Sturmian bounds for H₁₁¹⁰⁺ as an 11-gon

Nuclei 1–11, each of charge 1, are fixed in order around a regular 11-gon of side 1 about the origin of the xy plane, with 1 on the x axis. An electron in ℝ³, at distances r₁, …, r₁₁ from them, has H = −½Δ − 1/r₁ − … − 1/r₁₁ in atomic units. We enclose its ground energy E.

Bounds are rounded outwards (lower ones down, upper ones up). Gaps come from the printed bounds.

The point group D₁₁h makes all 11 sites equivalent. The table gives the distances Rᵢⱼ, the potential of the other charges Zⱼ, and ⟨H⟩ (rounded up) in each nucleus's own 1s orbital. Distances, overlaps and matrices are shown rounded, but used unrounded.
site | to 1–11 | Σ Zⱼ/Rᵢⱼ | 1s energy
1 | 1 (×2), 1.92 (×2), 2.68 (×2), 3.23 (×2), 3.51 (×2) | 4.98 | −4.85
Site 1 gives E ≤ −4.85, and merging all 11 units of charge gives E ≥ −60.5.

In the inner product of −½Δ + k²/2, k/rᵢ = Σₙ Pᵢₙ/n, where Pᵢₙ projects on the n² Sturmians of shell n about site i (hydrogen orbitals, all with exponent k). So H ≥ −k²/2 exactly when K = Σ ZᵢPᵢₙ/n is at most k (Birman–Schwinger). Past shell N, replacing 1/n by 1/(N+1) raises K and gives a lower bound on E, while replacing it by 0 gives an upper bound. As Σₙ Pᵢₙ = 1, either leaves a finite matrix.

For N = 1, K ≤ 5.5 + ½Σ ZᵢPᵢ₁, and that sum's nonzero eigenvalues are those of Mᵢⱼ = S(Rᵢⱼ)Zⱼ, with the overlap S(R) = (1+kR)e^(−kR). For a positive v, the top one lies between the least and greatest (Mv)ᵢ/vᵢ (Collatz–Wielandt). At k = 6.1, S(1) = 0.016 and the rest are under 0.0005. Each row sums to 1 + 2×0.016 + …, which unrounded is at most 1.033. So K ≤ 5.5 + 1.033/2 ≤ 6.1, and E ≥ −18.605.
For the upper bound, K ≥ Σ ZᵢPᵢ₁. At k = 2.05, S(1) = 0.393, S(1.92) = 0.097, S(2.68) = 0.027, S(3.23) = 0.010 and S(3.51) = 0.0061. Each row sums to 1 + 2×0.393 + 2×0.097 + 2×0.027 + 2×0.010 + 2×0.0061, which unrounded is at least 2.064. So K reaches 2.064 ≥ 2.05, and E ≤ −2.10125.

For N = 2, K ≤ 11/3 + Σ Zᵢ(2Pᵢ₁/3 + Pᵢ₂/6). The ground state is positive, hence symmetric, which leaves 3 functions: the 1s, the 2s and the 2p that points away from the centroid, each summed over equivalent sites and divided by the root of their number. With w = kR, overlaps along a bond are e^(−w) times −2w²/3 (1s, 2s), 1+w−2w²/3+w³/3 (2s, 2s), 2w(1+w)/3 (1s, facing 2p), w(1+w−w²)/3 (2s, facing 2p), 1+w−w³/3 (parallel 2pσ) and 1+w+w²/3 (2pπ). At k = 4.5, let G be the Gram matrix, and d be 4.5 − 11/3 divided by 2Zᵢ/3 or Zᵢ/6. Then G ≤ diag(d) proves K ≤ k.
G | 1s | 2s | 2p | d
1s | 1.126 | −0.319 | −0.115 | 1.25
2s | −0.319 | 1.566 | 0.180 | 5
2p | −0.115 | 0.180 | 1.330 | 5
diag(d) − G has the positive pivots 0.124, 2.62 and 3.48, so E ≥ −10.125.

More shells, with k tuned, give these bounds in interval arithmetic. Only functions invariant under D₁₁h are needed, as the ground state is positive.
N | functions | tail 11/(N+1) | lower | upper | gap/(−E) | time
1 | 1 | 11/2 | −18.2 | −2.1 | 274% | 10 ms
2 | 3 | 11/3 | −9.90 | −3.08 | 116% | 10 ms
3 | 7 | 11/4 | −7.36 | −3.96 | 58% | 9 ms
4 | 13 | 11/5 | −6.42 | −4.76 | 28% | 8 ms
6 | 34 | 11/7 | −5.94 | −5.61 | 5.6% | 10 ms
8 | 70 | 11/9 | −5.890 | −5.819 | 1.2% | 20 ms
12 | 203 | 11/13 | −5.876 | −5.861 | 0.26% | 80 ms
16 | 444 | 11/17 | −5.8725 | −5.8672 | 0.090% | 0.3 s
20 | 825 | 11/21 | −5.8716 | −5.8687 | 0.049% | 1.8 s
From N = 12 to 20 the gap falls like N^−3.2. The upper bound passes site 1's −4.85 by N = 6. An uncertified Ritz calculation in 509 Gaussians gives −5.8704.

A cut only misprices the weight beyond it. Here, uncertified, are the N = 20 trial state's weights ⟨Pᵢₙ⟩ in percent, the Gaussians' ⟨1/rᵢ⟩ = −∂E/∂Zᵢ, and the same derivative of the N = 2 lower bound.
site | n=1 | 2 | 3 | 4 | 5 | 6 | n>6 | ⟨1/rᵢ⟩ | at N=2
1 | 7.1 | 13.2 | 16.5 | 17.4 | 16.9 | 14.0 | 14.9 | 0.612 | 1.63
So ⟨−½Δ⟩ ≈ −5.870 + 11×0.612 ≈ 0.86.

Multiplying every length by t, at N = 20, with the nuclear repulsion U ≥ 27.37/t:
t | E | gap/(−E) | E + U at least
0.25 | [−17.7606, −17.7594] | 0.0068% | 91.7
0.5 | [−10.4564, −10.4548] | 0.015% | 44.2
0.75 | [−7.4895, −7.4873] | 0.029% | 29.0
1 | [−5.8716, −5.8687] | 0.049% | 21.4
1.25 | [−4.8511, −4.8472] | 0.080% | 17.0
1.5 | [−4.1484, −4.1432] | 0.13% | 14.0
2 | [−3.2433, −3.2348] | 0.26% | 10.4
E rises with t (Lieb–Simon), so each row's lower bound holds out to the next, starting from −60.5 at t = 0. That keeps E + U above hydrogen's −0.5 for all t ≤ 2.